Rabi-coupled bosons on the square bilayer at filling 1/2

Each site of the infinite square bilayer (one layer directly above the other) holds any number of bosons a and b, with n = n_a + n_b. A site has 4 in-plane bonds and 1 interlayer bond.
H = −Σ_in-plane K_ij − ½ Σ_interlayer K_ij + Σ u_i, with K_ij = a_i†a_j + b_i†b_j + h.c. and u = (3/2)n_a(n_a − 1) + (3/2)n_b(n_b − 1) − (3/2)n_a n_b − (a†b + b†a).
Bound e, the lowest energy per site at mean density ⟨n⟩ = 1/2.

Bounds are rounded outwards (lower ones down, upper ones up). Gaps come from the printed numbers.

Anderson's bound writes H as a sum of overlapping cluster Hamiltonians h, each at least its lowest level. A chemical potential handles the density: replacing u by v = u + 5.5n shifts e by 2.75. Each h conserves N = Σ n, so small N can be diagonalized (levels at or near the minimum are rounded down, to certified floors). For the tail of large N, h is bounded by a sum of one-site floors, since ±K_ij ≤ n_i + n_j, and minimizing over the composition, with a†b + b†a ≤ n, gives u ≥ (3/8)n² − (5/2)n.
An in-plane bond has h = −K₁₂ + (2/9)(v₁ + v₂). On |b, b⟩, |a, b⟩, |a, a⟩, |b², 0⟩, |ab, 0⟩, |a², 0⟩ (symmetrized) it is [22/9, −(2/9)√2, 0, −2, 0, 0; −(2/9)√2, 22/9, −(2/9)√2, 0, −2, 0; 0, −(2/9)√2, 22/9, 0, 0, −2; −2, 0, 0, 28/9, −(2/9)√2, 0; 0, −2, 0, −(2/9)√2, 19/9, −(2/9)√2; 0, 0, −2, 0, −(2/9)√2, 28/9]. For N = 0…4 the lowest levels are 0, −0.0001, 0.008, 0.092, 0.236, and none is below 0.454 from there to N = 7. For whole n the floor is (1/12)n² − (1/3)n ≥ 0.3n − 1.2 on each end, so h ≥ 0.3N − 2.4, which is at least 0 from N = 8 on.
An interlayer bond has 1/2 times the h of an in-plane bond.
So e ≥ −2.75 + 2 × (−0.0001) + 1/2 × (−0.0001) ≥ −2.751.

Trial states bound e from above. The best Gutzwiller product of one-site states that was found has probabilities P(0), P(1), … ≈ 0.601, 0.311, 0.076, 0.011, 0.001, <0.001, … with |⟨a⟩| = 0.50 and |⟨b⟩| = 0.50. From its unrounded amplitudes, on-site energy −0.4749 and hopping −2.2249 give e ≤ −2.699. Products of clusters of 2 sites, holding 1/4 of the in-plane bonds, give −2.700.

In the table, a cluster's bonds first have equal weights within a class, each with its share of its ends. Then each u, n and bond gets its own weight. The chemical potential is optimized for every entry. Sectors up to the listed N (lower for a row's smaller clusters) are certified one by one, on symmetric states, which hold the lowest level by Perron–Frobenius. Gaps from the reweighted bounds to −2.700 are relative to T = 2.22, the size of the hopping energy in the cluster product.
clusters | sites | N ≤ | states in the largest sector | e ≥ (equal) | e ≥ (reweighted) | gap | seconds
bonds | 2, 2 | 18 | 670 | −2.751 | −2.751 | 2.3% | 1
pairs of adjacent bonds of one class + interlayer bonds | 3, 2 | 13 | 4368 | −2.743 | −2.742 | 1.9% | 1
4-rings | 4, 4 | 16 | 61413 | −2.737 | −2.737 | 1.7% | 23

For the 4-rings, leaving the weights of n, of u or of the bonds unoptimized gives −2.737, −2.737 or −2.737. With all weights free, also making equivalent sites agree on every P(n) up to n = 4 adds nothing visible. Thus −2.737 ≤ e ≤ −2.700.

With the hopping scaled by s, using reweighted pairs of adjacent bonds of one class + interlayer bonds:
s | e ≥ | Gutzwiller e ≤
1/4 | −1.066 | −1.047
1/2 | −1.622 | −1.592
3/4 | −2.181 | −2.144
5/4 | −3.303 | −3.256
3/2 | −3.864 | −3.815
2 | −4.988 | −4.933
As e is concave in s, the true hopping energy at s = 1 is at least (−4.988 + 2.7)/1 = −2.288 and at most (−2.7 + 1.066)/0.75 < −2.178.